Bounds on the magnetization curve of the spin-1 Heisenberg antiferromagnet on a five-coordinated tetragonal net, J = (1, 3/4, 1/4)

Spins 1 sit on an infinite five-coordinated tetragonal net. Its 3D cell has eight sites (A1 to A8), and A8(0,−1,−1) is A8 shifted by (0,−1,−1) cells. Each cell's 20 bonds form three symmetry classes:
class 1, J₁ = 1: A1–A5, A1–A8(0,−1,−1), A2–A6(−1,0,−1), A2–A7, A3–A6, A3–A7(1,0,−1), A4–A5(0,1,−1), A4–A8 (making chains)
class 2, J₂ = 3/4: A1–A6(−1,0,0), A2–A8(0,0,−1), A3–A5(0,0,−1), A4–A7(1,0,0) (making dimers)
class 3, J₃ = 1/4: A1–A2, A1–A3, A2–A4, A3–A4, A5–A6, A5–A7(1,−1,0), A6–A8(1,−1,0), A7–A8 (making squares)
H = Σ J Sᵢ·Sⱼ − h Σ Sᶻᵢ counts each bond once, with ħ = 1. Bound the ground-state energy per site e at every h ≥ 0, and the field h* at which all spins become polarized.

Decimal bounds and ranges are rounded outwards (lower ends down, upper ends up). Gaps come from the rounded bounds.

Let c₁, c₂, c₃ be the mean of ⟨S·S⟩ over each class, and m that of ⟨Sᶻ⟩. Then e = c₁ + (3/8)c₂ + (1/4)c₃ − hm. A piece with total spin T has Tᶻ ≤ T, so any rising line under its levels, plotted against T, is an operator inequality in Tᶻ. Averaged over the piece's symmetry copies, it holds for these means in any state. S₁, S₂, … are a piece's spins as listed, and a sum of spins shares its letter with its quantum number.

The bond A1–A5 has levels −2, −1, 1 at T = 0, 1, 2, so c₁ ≥ max[−2, 2m − 2, 4m − 3].
The bond A1–A6(−1,0,0) likewise gives c₂ ≥ max[−2, 2m − 2, 4m − 3].
The bond A1–A2 likewise gives c₃ ≥ max[−2, 2m − 2, 4m − 3].
(a) On the four-arm star {A1, A2, A5, A6(−1,0,0), A8(0,−1,−1)}, K = S₂+S₃+S₄+S₅ and T = S₁+K give S₁·K = (1/2)T(T+1) − (1/2)K(K+1) − 1. Its lowest level for each T is −2, −3, −4, −5, −1, 4 at T = 0, 1, 2, 3, 4, 5, and Tᶻ averages to 5m. So
  2c₁ + c₂ + c₃ ≥ max[−5, 20m − 17, 25m − 21].
(b) On the square {A1, A6, A3, A5} (opposite corners first), K = S₁+S₂, L = S₃+S₄ and T = K+L give K·L = (1/2)T(T+1) − (1/2)L(L+1) − (1/2)K(K+1). Its lowest level for each T is −6, −5, −3, 0, 4 at T = 0, 1, 2, 3, 4, and Tᶻ averages to 4m. So
  2c₁ + 2c₃ ≥ max[−6, 4m − 6, 8m − 7, 12m − 9, 16m − 12].
(c) On the three-arm star {A1, A5, A6(−1,0,0), A8(0,−1,−1)}, K = S₂+S₃+S₄ and T = S₁+K give S₁·K = (1/2)T(T+1) − (1/2)K(K+1) − 1. Its lowest level for each T is −2, −3, −4, −1, 3 at T = 0, 1, 2, 3, 4, and Tᶻ averages to 4m. So
  2c₁ + c₂ ≥ max[−4, 12m − 10, 16m − 13].

Minimizing e under these, with c₁ ≤ 1, c₂ ≤ 1, c₃ ≤ 1 and |m| ≤ 1, gives a broken line:
h | optimal c₁, c₂, c₃ | optimal m | e ≥
0 to 1/2 | −2, 0, −1 | 0 | −9/4
1/2 to 1 | −3/2, −1, −1 | 1/4 | −17/8 − (1/4)h
1 to 13/4 | −4/3, −4/3, −5/6 | 1/3 | −49/24 − (1/3)h
13/4 to 6 | −1, −1, −1/2 | 1/2 | −3/2 − (1/2)h
6 to 13/2 | 0, 0, 0 | 3/4 | −(3/4)h
above 13/2 | 1, 1, 1 | 1 | 13/8 − h
As e is concave in h, and its slope is at least −1, only the corners need proof, each by a positive combination of the inequalities. For example:
  h = 0: e = (1/4)c₁ + (1/4)(2c₁ + c₂ + c₃) + (1/8)(2c₁ + c₂) ≥ −1/2 − 5/4 − 1/2 = −9/4
  h = 13/4: e = (3/4)(c₁ − 2m) + (3/8)(c₂ − 2m) + (1/4)(c₁ + c₃ − 4m) ≥ −3/2 − 3/4 − 7/8 = −25/8
  h = 13/2: e = (c₁ − 4m) + (3/8)(c₂ − 4m) + (1/4)(c₃ − 4m) ≥ −3 − 9/8 − 3/4 = −39/8

Trial states give upper bounds. In the cone state the spins have azimuth 0° at A1, 180° at A2, 180° at A3, 0° at A4, 180° at A5, 0° at A6, 0° at A7, 180° at A8, advancing by 180°, 180° and 180° per cell along the axes, and one polar angle θ. So e ≤ −(13/8) sin²θ + (13/8) cos²θ − h cos θ, which is least at cos θ = (2/13)h, up to 1.
State 1 has all spins up: c₁ = 1, c₂ = 1, c₃ = 1 and m = 1, so e ≤ 13/8 − h.

The pieces are added one at a time below. Gaps are relative to 1.625, the size of the trial energy at h = 0. The last column is what the inequalities allow once e is at most the trial energy, before that is rounded.
h | e ≥ from bonds | with (a) | with (b) | with (c) | e ≤ | gap | m over its saturated value
0 | −3.250 | −2.500 | −2.500 | −2.250 | −1.625 (cone) | 38% | ≤ 0.47
1 | −3.250 | −2.500 | −2.500 | −2.375 | −1.701 (cone) | 41% | ≤ 0.56
2 | −3.250 | −2.782 | −2.735 | −2.709 | −1.932 (cone) | 48% | ≤ 0.65
3 | −3.250 | −3.157 | −3.047 | −3.042 | −2.317 (cone) | 45% | 0.02 to 0.73
4 | −3.625 | −3.625 | −3.500 | −3.500 | −2.855 (cone) | 40% | 0.17 to 0.81
5 | −4.125 | −4.125 | −4.000 | −4.000 | −3.548 (cone) | 28% | 0.29 to 0.89
6 | −4.625 | −4.625 | −4.500 | −4.500 | −4.394 (cone) | 6.5% | 0.46 to 0.97

Above h = 13/2 the lower bound equals the polarized state's energy, so h* ≤ 13/2 = 6.5. The cone is lower than that state up to h = 13/2. So h* = 13/2 exactly.